A lower bound worked in full for nitroacetylene (C₂HNO₂), (4e, 4o)

The model geometry is planar C2v, with these bond lengths in Å: C1–C2 1.20; C2–N 1.39; each N–O 1.21; C1–H 1.05. Angles: C2–C1–H 180°, C1–C2–N 180°, O1–N–C2 117°. H is the Coulomb Hamiltonian of 4 electrons in the 4 natural orbitals of a ¹A₁ CASSCF/cc-pVDZ solution, with 16 inner orbitals (9 a₁, 1 a₂, 1 b₁, 5 b₂) kept full.

Orbitals (C2v labels; main atomic weights):
1 (a₁): σ(C2–N); N 2p 39%, C2 2p 27%, C2 2s 16%
2 (b₁): π(C1–C2); C2 2p 52%, C1 2p 45%
3 (b₁): π*(C1–C2); C1 2p 54%, C2 2p 42%
4 (a₁): σ*(C2–N); C2 2p 27%, C2 2s 26%, N 2p 24%

With E_pq = Σ_σ a†_pσ a_qσ, and leaving out the constant energy of the nuclei and inner orbitals, H = Σ h_pq E_pq + ½ Σ (pq|rs)(E_pq E_rs − δ_qr E_ps). The integrals below, rounded to whole millihartrees (mEh), define this finite model, whose lower bounds say nothing about the continuum. Those not related to them by permutation symmetry are zero.
h₁₁ = −2493, h₂₂ = −1693, h₃₃ = −1366, h₄₄ = −1456, h₁₄ = 99, h₂₃ = −251
(11|11) = 775, (22|22) = 479, (33|33) = 512, (44|44) = 787, (11|22) = 378, (11|33) = 403, (11|44) = 754, (22|33) = 482, (22|44) = 404, (33|44) = 429
(12|12) = 18, (13|13) = 29, (14|14) = 191, (23|23) = 138, (24|24) = 20, (34|34) = 33
(11|14) = 42, (11|23) = 131, (12|13) = 22, (12|24) = −17, (12|34) = −21, (13|24) = −20, (13|34) = −28, (14|22) = −79, (14|23) = −34, (14|33) = −88, (14|44) = 37, (22|23) = 9, (23|33) = 1, (23|44) = 137, (24|34) = 24

Enclose its lowest singlet energy E by a trial state and a certificate short enough to check.

Energy bounds are rounded outwards (lower ones down, upper ones up), and floors on eigenvalues and the certificate's constant are rounded down. Gaps come from the printed energies.

The determinant Φ with occupations |2200⟩ has E₀ = 2h₁₁ + 2h₂₂ + (11|11) + (22|22) + 4(11|22) − 2(12|12) = −5642. These orthogonal functions have its spin:
E₃₂²Φ/2, with coupling to Φ (23|23) = 138, lies −2h₂₂ + 2h₃₃ − (22|22) + (33|33) − 4(11|22) + 4(11|33) + 2(12|12) − 2(13|13) = 765 above it
E₄₁²Φ/2, with coupling to Φ (14|14) = 191, lies −2h₁₁ + 2h₄₄ − (11|11) + (44|44) − 4(11|22) + 4(22|44) + 2(12|12) − 2(24|24) = 2186 above it
E₃₂E₄₁Φ, with squared norm 4 and coupling to Φ −2(13|24) + 4(14|23) = −96
E₃₁²E₄₂²Φ/4, with coupling to Φ 0
On Φ and these, H − E₀ has the lower triangle [0; 138, 765; 191, 0, 2186; −96, −94, −94, 7052; 0, 191, 138, −96, 2947]. The coefficients 1, −0.17, −0.09, 0.01, 0.02 give E ≤ −5642 − 42.8661/1.0378 ≤ −5683.30. Full CI, which is numerically exact, gives E ≤ −5685.297, so the correlation energy E₀ − E is 43.297 mEh.

On 4 electrons, H is a sum over pairs of K = (h + h′)/3 + v, where h and h′ act on the pair's two electrons and v is their repulsion. A singlet has on average 3 singlet and 3 triplet pairs. Each costs at least K's lowest eigenvalue for its spin (the D condition). The normalized pair 11 has 2×(−2493)/3 + 775 = −887.0, and 12 has (−2493 − 1693)/3 + 378 ± 18. Here are K's blocks, as rounded lower triangles, each with a floor on its eigenvalues that was proved by exact elimination.
Singlet 11, 14, 22, 23, 33, 44: [−887.0; 106.1, −371.3; 18.0, −24.0, −649.7; 31.1, −41.0, −105.6, −399.7; 29.0, −39.6, 138.0, −116.9, −398.7; 191.0, 99.0, 20.0, 33.9, 33.0, −183.7] ≥ −951.0
Singlet 12, 13, 24, 34: [−999.3; 69.3, −854.3; −63.0, −55.0, −625.7; −54.0, −83.0, 77.3, −478.7] ≥ −1031.5
Triplet 12, 13, 24, 34: [−1035.3; 25.3, −912.3; 29.0, 13.0, −665.7; 14.0, 27.0, 29.3, −544.7] ≥ −1042.3
Triplet 14, 23: [−753.3; −1.0, −675.7] ≥ −753.4
So E ≥ −3×1031.5 − 3×1042.3 = −6221.4, a gap of 1238% of the correlation energy.

Holes give the Q condition. The full shell has the Fock elements F₁₁ = −2493 + 775 + 2×378 − 18 + 2×403 − 29 + 2×754 − 191 = 1114, F₂₂ = −1693 + 479 + 2×378 − 18 + 2×482 − 138 + 2×404 − 20 = 1138, F₃₃ = −1366 + 512 + 2×403 − 29 + 2×482 − 138 + 2×429 − 33 = 1574, F₄₄ = −1456 + 787 + 2×754 − 191 + 2×404 − 20 + 2×429 − 33 = 2261, F₁₄ = −111 and F₂₃ = 249, and the energy tr(h + F) = −921. Its 4 holes have −F for h and the same repulsion, and form 3 singlet and 3 triplet pairs.
Singlet 11, 14, 22, 23, 33, 44: [32.3; 111.7, −180.0; 18.0, −24.0, −279.7; 31.1, −41.0, −104.7, −284.0; 29.0, −39.6, 138.0, −116.0, −537.3; 191.0, 104.7, 20.0, 33.9, 33.0, −720.3] ≥ −785.2
Singlet 12, 13, 24, 34: [−354.7; 70.0, −464.0; −59.0, −55.0, −709.0; −54.0, −79.0, 78.0, −816.3] ≥ −863.4
Triplet 12, 13, 24, 34: [−390.7; 26.0, −522.0; 25.0, 13.0, −749.0; 14.0, 23.0, 30.0, −882.3] ≥ −890.0
Triplet 14, 23: [−562.0; −1.0, −560.0] ≥ −562.5
So E ≥ −921 − 3×863.4 − 3×890.0 = −6181.2, a gap of 1145%.

Subtracting squares first does better. Let γ_pq = ⟨E_pq⟩ and Γ_pq,rs = Σ_στ ⟨a†_pσ a†_qτ a_sτ a_rσ⟩ = Γ_qp,sr = Γ_rs,pq in a real state, so that ⟨H⟩ = Σ h_pq γ_pq + ½ Σ (pr|qs) Γ_pq,rs. ‖B‖² is ⟨B†B⟩ summed over any spin components, P†_pq = a†_p↑a†_q↓ + a†_q↑a†_p↓ (one term if p = q), and σ_pq = a†_p σ a_q with Pauli's matrices.
s₁ = ‖P†₂₂ − 0.3P†₂₃ + 0.18P†₃₃‖² = 1.2124 − 1.09γ₂₂ − 0.1224γ₃₃ + 0.708γ₂₃ + 0.5Γ₂₂,₂₂ + 0.09Γ₂₃,₂₃ + 0.09Γ₂₃,₃₂ + 0.0162Γ₃₃,₃₃ − 0.6Γ₂₂,₂₃ + 0.18Γ₂₂,₃₃ − 0.108Γ₂₃,₃₃
s₂ = ‖P†₁₄ + 0.52P†₁₁ + 0.03P†₄₄‖² = 2.2713 − 1.2704γ₁₁ − 1.0009γ₄₄ − 1.1γ₁₄ + 0.1352Γ₁₁,₁₁ + Γ₁₄,₁₄ + Γ₁₄,₄₁ + 0.00045Γ₄₄,₄₄ + 1.04Γ₁₁,₁₄ + 0.0156Γ₁₁,₄₄ + 0.06Γ₁₄,₄₄
s₃ = ‖σ₁₄ − 0.09σ₄₁ + 0.03σ₃₂‖² = 0.0243γ₁₁ + 0.0027γ₂₂ + 3γ₄₄ − 2.0162Γ₁₄,₁₄ − 1.0081Γ₁₄,₄₁ − 0.0018Γ₂₃,₂₃ − 0.0009Γ₂₃,₃₂ + 0.54Γ₁₁,₄₄ − 0.12Γ₁₂,₃₄ − 0.06Γ₁₂,₄₃ + 0.0108Γ₁₃,₂₄ + 0.0054Γ₁₃,₄₂
s₄ = ‖P†₁₁ + 0.12P†₂₂ + 0.1P†₄₄ + 0.08P†₃₃‖² = 1.0308 − γ₁₁ − 0.0144γ₂₂ − 0.0064γ₃₃ − 0.01γ₄₄ + 0.5Γ₁₁,₁₁ + 0.0072Γ₂₂,₂₂ + 0.0032Γ₃₃,₃₃ + 0.005Γ₄₄,₄₄ + 0.12Γ₁₁,₂₂ + 0.08Γ₁₁,₃₃ + 0.1Γ₁₁,₄₄ + 0.0096Γ₂₂,₃₃ + 0.012Γ₂₂,₄₄ + 0.008Γ₃₃,₄₄
s₅ = ‖P†₁₄ − 0.19P†₂₂‖² = 2.0361 − γ₁₁ − 0.0361γ₂₂ − γ₄₄ + Γ₁₄,₁₄ + Γ₁₄,₄₁ + 0.01805Γ₂₂,₂₂ − 0.38Γ₁₄,₂₂
s₆ = ‖P†₁₃ + 0.97P†₁₂ − 0.32P†₂₄ − 0.09P†₃₄‖² = 4.1028 − 1.9409γ₁₁ − 1.0433γ₂₂ − 1.0081γ₃₃ − 0.1105γ₄₄ + 0.8008γ₁₄ − 1.9976γ₂₃ + 0.9409Γ₁₂,₁₂ + 0.9409Γ₁₂,₂₁ + Γ₁₃,₁₃ + Γ₁₃,₃₁ + 0.1024Γ₂₄,₂₄ + 0.1024Γ₂₄,₄₂ + 0.0081Γ₃₄,₃₄ + 0.0081Γ₃₄,₄₃ + 1.94Γ₁₂,₁₃ − 0.6208Γ₁₂,₂₄ + 1.94Γ₁₂,₃₁ − 0.1746Γ₁₂,₃₄ − 0.6208Γ₁₂,₄₂ − 0.1746Γ₁₂,₄₃ − 0.64Γ₁₃,₂₄ − 0.18Γ₁₃,₃₄ − 0.64Γ₁₃,₄₂ − 0.18Γ₁₃,₄₃ + 0.0576Γ₂₄,₃₄ + 0.0576Γ₂₄,₄₃
s₇ = ‖E₁₄ + 0.1E₄₁ − 0.07E₃₂ − 0.05E₂₃‖² = 0.01γ₁₁ + 0.0049γ₂₂ + 0.0025γ₃₃ + γ₄₄ + 1.01Γ₁₄,₄₁ + 0.0074Γ₂₃,₃₂ + 0.2Γ₁₁,₄₄ − 0.15Γ₁₂,₄₃ − 0.114Γ₁₃,₄₂ + 0.007Γ₂₂,₃₃
s₈ = ‖P†₂₂ + 0.17P†₃₃ − 0.14P†₁₁ + 0.02P†₄₄‖² = 1.0489 − 0.0196γ₁₁ − γ₂₂ − 0.0289γ₃₃ − 0.0004γ₄₄ + 0.0098Γ₁₁,₁₁ + 0.5Γ₂₂,₂₂ + 0.01445Γ₃₃,₃₃ + 0.0002Γ₄₄,₄₄ − 0.14Γ₁₁,₂₂ − 0.0238Γ₁₁,₃₃ − 0.0028Γ₁₁,₄₄ + 0.17Γ₂₂,₃₃ + 0.02Γ₂₂,₄₄ + 0.0034Γ₃₃,₄₄
s₉ = ‖P†₁₃ − 0.96P†₁₂ + 0.18P†₂₄ + 0.06P†₃₄‖² = 3.9152 − 1.9216γ₁₁ − 0.954γ₂₂ − 1.0036γ₃₃ − 0.036γ₄₄ + 0.2256γ₁₄ + 1.8984γ₂₃ + 0.9216Γ₁₂,₁₂ + 0.9216Γ₁₂,₂₁ + Γ₁₃,₁₃ + Γ₁₃,₃₁ + 0.0324Γ₂₄,₂₄ + 0.0324Γ₂₄,₄₂ + 0.0036Γ₃₄,₃₄ + 0.0036Γ₃₄,₄₃ − 1.92Γ₁₂,₁₃ − 0.3456Γ₁₂,₂₄ − 1.92Γ₁₂,₃₁ − 0.1152Γ₁₂,₃₄ − 0.3456Γ₁₂,₄₂ − 0.1152Γ₁₂,₄₃ + 0.36Γ₁₃,₂₄ + 0.12Γ₁₃,₃₄ + 0.36Γ₁₃,₄₂ + 0.12Γ₁₃,₄₃ + 0.0216Γ₂₄,₃₄ + 0.0216Γ₂₄,₄₃

In ⟨H⟩ − 275.4s₁ − 188.5s₂ − 158.6s₃ − 229s₄ − 89.6s₅ − 38s₆ − 247s₇ − 91s₈ − 18s₉, these coefficients change:
constant: −1.2124×275.4 − 2.2713×188.5 − 1.0308×229 − 2.0361×89.6 − 4.1028×38 − 1.0489×91 − 3.9152×18 ≥ −1502.36
γ₁₁: −2493 + 1.2704×188.5 − 0.0243×158.6 + 229 + 89.6 + 1.9409×38 − 0.01×247 + 0.0196×91 + 1.9216×18 ≈ −1831.13
γ₂₂: −1693 + 1.09×275.4 − 0.0027×158.6 + 0.0144×229 + 0.0361×89.6 + 1.0433×38 − 0.0049×247 + 91 + 0.954×18 ≈ −1240.1
γ₃₃: −1366 + 0.1224×275.4 + 0.0064×229 + 1.0081×38 − 0.0025×247 + 0.0289×91 + 1.0036×18 ≈ −1272.44
γ₄₄: −1456 + 1.0009×188.5 − 3×158.6 + 0.01×229 + 89.6 + 0.1105×38 − 247 + 0.0004×91 + 0.036×18 ≈ −1893.36
γ₁₄: 198 + 1.1×188.5 − 0.8008×38 − 0.2256×18 ≈ 370.86
γ₂₃: −502 − 0.708×275.4 + 1.9976×38 − 1.8984×18 ≈ −655.25
Γ₁₁,₁₁: 387.5 − 0.1352×188.5 − 0.5×229 − 0.0098×91 ≈ 246.62
Γ₁₂,₁₂: 378 − 0.9409×38 − 0.9216×18 ≈ 325.66
Γ₁₂,₂₁: 18 − 0.9409×38 − 0.9216×18 ≈ −34.34
Γ₁₃,₁₃: 403 − 38 − 18 = 347
Γ₁₃,₃₁: 29 − 38 − 18 = −27
Γ₁₄,₁₄: 754 − 188.5 + 2.0162×158.6 − 89.6 ≈ 795.67
Γ₁₄,₄₁: 191 − 188.5 + 1.0081×158.6 − 89.6 − 1.01×247 ≈ −176.69
Γ₂₂,₂₂: 239.5 − 0.5×275.4 − 0.0072×229 − 0.01805×89.6 − 0.5×91 ≈ 53.03
Γ₂₃,₂₃: 482 − 0.09×275.4 + 0.0018×158.6 ≈ 457.5
Γ₂₃,₃₂: 138 − 0.09×275.4 + 0.0009×158.6 − 0.0074×247 ≈ 111.53
Γ₂₄,₂₄: 404 − 0.1024×38 − 0.0324×18 ≈ 399.53
Γ₂₄,₄₂: 20 − 0.1024×38 − 0.0324×18 ≈ 15.53
Γ₃₃,₃₃: 256 − 0.0162×275.4 − 0.0032×229 − 0.01445×91 ≈ 249.49
Γ₃₄,₃₄: 429 − 0.0081×38 − 0.0036×18 ≈ 428.63
Γ₃₄,₄₃: 33 − 0.0081×38 − 0.0036×18 ≈ 32.63
Γ₄₄,₄₄: 393.5 − 0.00045×188.5 − 0.005×229 − 0.0002×91 ≈ 392.25
Γ₁₁,₁₄: 84 − 1.04×188.5 = −112.04
Γ₁₁,₂₂: 18 − 0.12×229 + 0.14×91 = 3.26
Γ₁₁,₃₃: 29 − 0.08×229 + 0.0238×91 ≈ 12.85
Γ₁₁,₄₄: 191 − 0.0156×188.5 − 0.54×158.6 − 0.1×229 − 0.2×247 + 0.0028×91 ≈ 30.37
Γ₁₂,₁₃: 262 − 1.94×38 + 1.92×18 = 222.84
Γ₁₂,₂₄: −34 + 0.6208×38 + 0.3456×18 ≈ −4.19
Γ₁₂,₃₁: 44 − 1.94×38 + 1.92×18 = 4.84
Γ₁₂,₃₄: −40 + 0.12×158.6 + 0.1746×38 + 0.1152×18 ≈ −12.26
Γ₁₂,₄₂: −158 + 0.6208×38 + 0.3456×18 ≈ −128.19
Γ₁₂,₄₃: −68 + 0.06×158.6 + 0.1746×38 + 0.15×247 + 0.1152×18 ≈ −12.73
Γ₁₃,₂₄: −42 − 0.0108×158.6 + 0.64×38 − 0.36×18 ≈ −25.87
Γ₁₃,₃₄: −56 + 0.18×38 − 0.12×18 = −51.32
Γ₁₃,₄₂: −68 − 0.0054×158.6 + 0.64×38 + 0.114×247 − 0.36×18 ≈ −22.86
Γ₁₃,₄₃: −176 + 0.18×38 − 0.12×18 = −171.32
Γ₁₄,₂₂: −34 + 0.38×89.6 ≈ 0.05
Γ₁₄,₄₄: 74 − 0.06×188.5 = 62.69
Γ₂₂,₂₃: 18 + 0.6×275.4 = 183.24
Γ₂₂,₃₃: 138 − 0.18×275.4 − 0.0096×229 − 0.007×247 − 0.17×91 ≈ 69.03
Γ₂₂,₄₄: 20 − 0.012×229 − 0.02×91 ≈ 15.43
Γ₂₃,₃₃: 2 + 0.108×275.4 ≈ 31.74
Γ₂₄,₃₄: 274 − 0.0576×38 − 0.0216×18 ≈ 271.42
Γ₂₄,₄₃: 48 − 0.0576×38 − 0.0216×18 ≈ 45.42
Γ₃₃,₄₄: 33 − 0.008×229 − 0.0034×91 ≈ 30.86
Sharing each, unrounded, among its equal moments gives new integrals, and a new K.
Singlet 11, 14, 22, 23, 33, 44: [−727.51; 8.19, −622.51; 3.26, 0.03, −720.67; 31.11, −41.00, −24.87, −268.49; 12.85, −39.60, 69.03, −132.00, −349.31; 30.37, 131.74, 15.43, 33.94, 30.86, −477.73] ≥ −733.62
Singlet 12, 13, 24, 34: [−732.43; 4.63, −714.52; −4.38, −24.37, −629.44; −12.49, −49.51, 49.21, −594.01] ≥ −733.60
Triplet 12, 13, 24, 34: [−663.74; −0.21, −660.52; 0.19, −1.51, −660.49; 0.23, −1.81, 3.79, −659.27] ≥ −663.77
Triplet 14, 23: [−269.14; −1.00, −491.54] ≥ −491.55
So E ≥ −1502.36 − 3×733.62 − 3×663.77 = −5694.53, a gap of 21%, and with the short trial state −5694.53 ≤ E ≤ −5683.30.

What each square buys, with the weights optimized afresh each time:
square | E ≥ with those up to it | E ≥ with all but it
s₁ | −5992 | −5777.0
s₂ | −5820.8 | −5767.7
s₃ | −5789.7 | −5721.5
s₄ | −5763.9 | −5763.2
s₅ | −5736.6 | −5729.1
s₆ | −5724.8 | −5725.0
s₇ | −5714.7 | −5712.3
s₈ | −5703.3 | −5714.7
s₉ | −5694.4 | −5703.3

A semidefinite program over all squares of aa, a†a† and a†a (DQG) certifies −5687.124 (a gap of 4.2%, in 0.03 s). Adding T1 and T2′, the sums of two squares of cubic operators whose three-electron terms cancel, gives −5685.300 (a gap of 0.0069%, in 0.08 s).